The one-dimensional soft-Coulomb model of H–He–H

Four electrons on a continuous line repel by w(r) = 1/√(r² + 0.25), in atomic units. Fixed nuclei of charges 1, 2 and 1 at x = −3.25, 0.75 and 3.25 attract each with v(x) = −1/√((x + 3.25)² + 0.25) − 2/√((x − 0.75)² + 0.25) − 1/√((x − 3.25)² + 0.25). E is the lowest singlet, and E′ the lowest triplet. Nuclear repulsion is not included.

Bounds, including those on v, orbital energies and Onsager's cost, are rounded outwards (lower ones down, upper ones up). Gaps and the percentage recovered come from the printed numbers.

Cutting the line at ±10 with Neumann conditions can only lower E, and v ≥ −0.440 outside. With one, two, three or four electrons out there, their repulsion dropped and the rest bounded as below, the energy is at least −6.807 − 0.440 = −7.247, −5.448 − 2 × 0.440 = −6.328, −3.350 − 3 × 0.440 = −4.670 or −4 × 0.440 = −1.760. So a lower bound for |x| < 10 holds on the whole line, up to −7.247.

At the nuclei, v(−3.25) = −2 − 2/√16.25 − 1/√42.5 = −2.650, v(0.75) = −1/√16.25 − 4 − 1/√6.5 = −4.640 and v(3.25) = −1/√42.5 − 2/√6.5 − 2 = −2.938. Inside the cuts, orbitals 1 to 5 have energies of at least −3.350, −2.216, −1.876, −1.590, −1.093. Dropping w gives E ≥ −2 × 3.350 − 2 × 2.216 = −11.132.

Onsager: w is positive definite, so the four electrons with countercharges 0.7, 1.4 and 0.7 at −3.25, 0.75 and 3.25 have energy ≥ 0, self-terms included. In place of their repulsion, v becomes −0.3/√((x + 3.25)² + 0.25) − 0.6/√((x − 0.75)² + 0.25) − 0.3/√((x − 3.25)² + 0.25), at a cost of ½(4 + 0.7² + 1.4² + 0.7²)w(0) + 0.98w(2.5) + 0.98w(4) + 0.49w(6.5) ≤ 7.643. The new levels inside the cuts give E ≥ −2 × 0.856 − 2 × 0.503 − 7.643 = −10.361, recovering 23% of w's effect (about 3.34).

A preliminary trial state gives E ≤ −7.76. Bazley's inequality w ≥ P[P(w + c)⁻¹P]⁻¹P − c holds for any projection P and shift c > 0. If P keeps the orbital products with energy under the cutoff −7.76 + 6c, all others stay at or above −7.76, and a finite matrix gives the bound. Projected singly, the pairs in the orbitals (1,1,2,2), even or odd under exchange, would trade means for harmonic means:
pair | number | ⟨w⟩ | 1/⟨1/(w + 0.02)⟩ − 0.02
(1,1) even | 1 | 1.356 | 1.156
(1,2) odd | 3 | 0.617 − 0.081 ≈ 0.536 | 0.456
(1,2) even | 1 | 0.617 + 0.081 ≈ 0.698 | 0.512
(2,2) even | 1 | 1.058 | 0.715
First order is about −11.132 + 1.356 + 3 × 0.536 + 0.698 + 1.058 ≈ −6.412. The cutoff −7.64 keeps 93 singlets and gives −7.892. The best trial state's main configurations in the first eight orbitals have these uncertified weights.
orbitals | energy | in that matrix's lowest state | in the best trial state
(1,1,2,3) | −2 × 3.350 − 2.216 − 1.876 = −10.792 | 0.7427 | 0.7284
(1,1,2,4) | −2 × 3.350 − 2.216 − 1.590 = −10.506 | 0.0751 | 0.0731
(1,1,3,4) | −2 × 3.350 − 1.876 − 1.590 = −10.166 | 0.0681 | 0.0685
(1,1,3,5) | −2 × 3.350 − 1.876 − 1.093 = −9.669 | 0.0339 | 0.0363
(1,1,3,3) | −2 × 3.350 − 2 × 1.876 = −10.452 | 0.0254 | 0.0242
(1,1,4,4) | −2 × 3.350 − 2 × 1.590 = −9.880 | 0.0128 | 0.0129
(1,1,2,5) | −2 × 3.350 − 2.216 − 1.093 = −10.009 | 0.0100 | 0.0095
all others | – | 0.0320 | 0.0471

Rayleigh–Ritz with walls at ±10 gives upper bounds, and gaps are relative to w's effect, 3.34.
c | cutoff | Neumann states | lower | upper | gap | time
0.02 | −7.64 | 93 | −7.90 | −7.76 | 4.2% | 70 ms
0.2 | −6.56 | 244 | −7.845 | −7.779 | 2.0% | 0.14 s
0.5 | −4.76 | 874 | −7.817 | −7.788 | 0.87% | 0.46 s
With fewer states, Neumann cuts at ±5 give −7.906 inside but only −7.977 outside, and walls there give −7.690. Neumann cuts at ±7 give −7.832 inside and −7.488 outside, and walls there give −7.783. Altogether −7.817 ≤ E ≤ −7.788.

The same method encloses the other state.
state | bound without w (inside the cuts) | main orbitals and weight | lower | upper | minus E
lowest triplet | −10.792 | (1,1,2,3), 76% | −7.816 | −7.788 | [−0.028, 0.029]

Moving the three nuclei gives:
spacings | nuclear repulsion | that plus E | E′ − E (≥ 0 by Lieb–Mattis)
3, 1.5 | 2w(1.5) + 2w(3) + w(4.5) = 2.1434 | [−6.339, −6.290] | [0, 0.073]
3.5, 2 | 2w(2) + 2w(3.5) + w(5.5) = 1.7169 | [−6.371, −6.323] | [0, 0.051]
4, 2.5 | 2w(2.5) + 2w(4) + w(6.5) = 1.433996 | [−6.384, −6.354] | [0, 0.029]
4.5, 3 | 2w(3) + 2w(4.5) + w(7.5) = 1.2324 | [−6.415, −6.366] | [0, 0.050]
5.5, 4 | 2w(4) + 2w(5.5) + w(9.5) = 0.9634 | [−6.429, −6.378] | [0, 0.051]